Randomly cut springs in a harmonic edge-centred triangular lattice: the zero-point energy

Atoms of mass 1 (A) and 2 (B) on the infinite edge-centred triangular lattice (a B site divides each bond of a triangular lattice of A sites) have one displacement x each. An A site (1/4 of all) has 6 neighbours, and a B site has 2 neighbours. A bond costs ½K(x_i − x_j)², with K = 1, and each site has a tether x². Independently, with probability 2/3, each bond is removed.
Bound the quantum ground-state energy per atom, e, with ħ = 1.

Bounds and ranges, including those in percent, are rounded outwards (lower ends down, upper ends up). Gaps and other percentages come from the printed bounds.

Let ξ = 1 or 0 be the factor on a bond's stiffness, so that ξ_k = ⟨ξᵏ⟩ = 1/3 for every k ≥ 1. With D the force-constant matrix in mass-weighted coordinates, e = ½ tr √D per atom. This is 0.871978 to 0.871979 if every ξ = 1, and 0.551776 to 0.551777 if every ξ = 0. It is jointly concave in the ξ's and, as a trace norm, jointly convex in their square roots. By Jensen's inequality, the uniform crystal with ξ = 1/3 gives e ≤ 0.6801, and that with ξ = 1/9 = ⟨√ξ⟩² gives e ≥ 0.5989. Raising one ξ lowers D^(−1/2), and with it the slope of e in any other, so e is also concave in the probability. Two pure domains thus give e ≥ 1/3 × 0.871978 + 2/3 × 0.551776 ≥ 0.6585.

At most μ₀ = 1 mode per atom can have ω > 0. The moments μ_k = tr Dᵏ per atom are sums over closed walks on the springs. Staying on one has the weight K(1/m_i + 1/m_j), and stepping to another at the same atom ±K/m (a tether is a spring with one end fixed). Using one bond j times brings a factor ξ_j:
μ₁ = 5/4 + (9/4)ξ₁ = 2
μ₂ = 7/4 + (15/2)ξ₁ + (27/8)ξ₂ + (63/8)ξ₁² = 25/4
μ₃ = 11/4 + (81/4)ξ₁ + (135/8)ξ₂ + (369/8)ξ₁² + (81/16)ξ₃ + (567/16)ξ₁ξ₂ + 30ξ₁³ = 1943/72
μ₄ = 19/4 + 51ξ₁ + (237/4)ξ₂ + (729/4)ξ₁² + (135/4)ξ₃ + (1053/4)ξ₁ξ₂ + 240ξ₁³ + (243/32)ξ₄ + (567/8)ξ₁ξ₃ + (1377/32)ξ₂² + (495/2)ξ₁²ξ₂ + 90ξ₁⁴ = 6557/48

Now 2e sums ω over the modes, and μ_k sums ω²ᵏ. By Hölder's inequality, e ≤ ½√(μ₀μ₁) ≤ 0.7072 and e ≥ ½√(μ₁³/μ₂) ≥ 0.5656. Polynomials that are nonnegative for ω ≥ 0 and have no odd power beyond ω, summed over the modes, do better:
(ω − 1)²(ω − 2.5)²(ω² + 7ω + 14.75) = ω⁶ − 17ω⁴ + 138.1875ω² − 214.375ω + 92.1875 ≥ 0, so 428.75e ≤ 92.1875μ₀ + 138.1875μ₁ − 17μ₂ + μ₃, or e ≤ 0.6748.
ω(ω − 1.5)²(ω − 2.5)²(316ω³ + 2528ω² + 7201ω + 7680) = 316ω⁸ − 5597ω⁶ + 36387.25ω⁴ − 129135.9375ω² + 108000ω ≥ 0, so 216000e ≥ 129135.9375μ₁ − 36387.25μ₂ + 5597μ₃ − 316μ₄, or e ≥ 0.6422.

Such polynomials with n double roots need the moments up to μ_2n, and the best roots are Gauss nodes. The moments are exact, from an expansion in the fluctuations of ξ with the listed number of terms.
n | μ_2n/μ_(2n−1) | terms | e ≥ | e ≤ | gap/upper bound | seconds from n − 1 to n
2 | 5.06 | 202 | 0.6535 | 0.6720 | 2.8% | 0.002
3 | 5.76 | 1286 | 0.6668 | 0.6702 | 0.51% | 0.006
4 | 6.19 | 8023 | 0.66901 | 0.66988 | 0.13% | 0.02
5 | 6.54 | 48809 | 0.669619 | 0.669822 | 0.030% | 0.2
6 | 6.84 | 290924 | 0.669777 | 0.669813 | 0.0054% | 1
7 | 7.10 | 1717692 | 0.669804 | 0.669812 | 0.0012% | 10
In all, 0.669804 ≤ e ≤ 0.669812.

The random mixture lies 1.714% to 1.717% above two pure domains. At other probabilities, with n = 6:
probability | μ₁ | μ₂ | e ≥ | e ≤ | excess over domains
0.1 | 3.275 | 17.91625 | 0.843951 | 0.843964 | 0.475% to 0.477%
0.25 | 2.9375 | 14.336 | 0.800524 | 0.800550 | 1.085% to 1.089%
0.5 | 2.375 | 9.15625 | 0.724028 | 0.724068 | 1.706% to 1.713%
0.75 | 1.8125 | 4.9609375 | 0.641548 | 0.641576 | 1.538% to 1.544%
0.9 | 1.475 | 2.91625 | 0.588663 | 0.588673 | 0.833% to 0.836%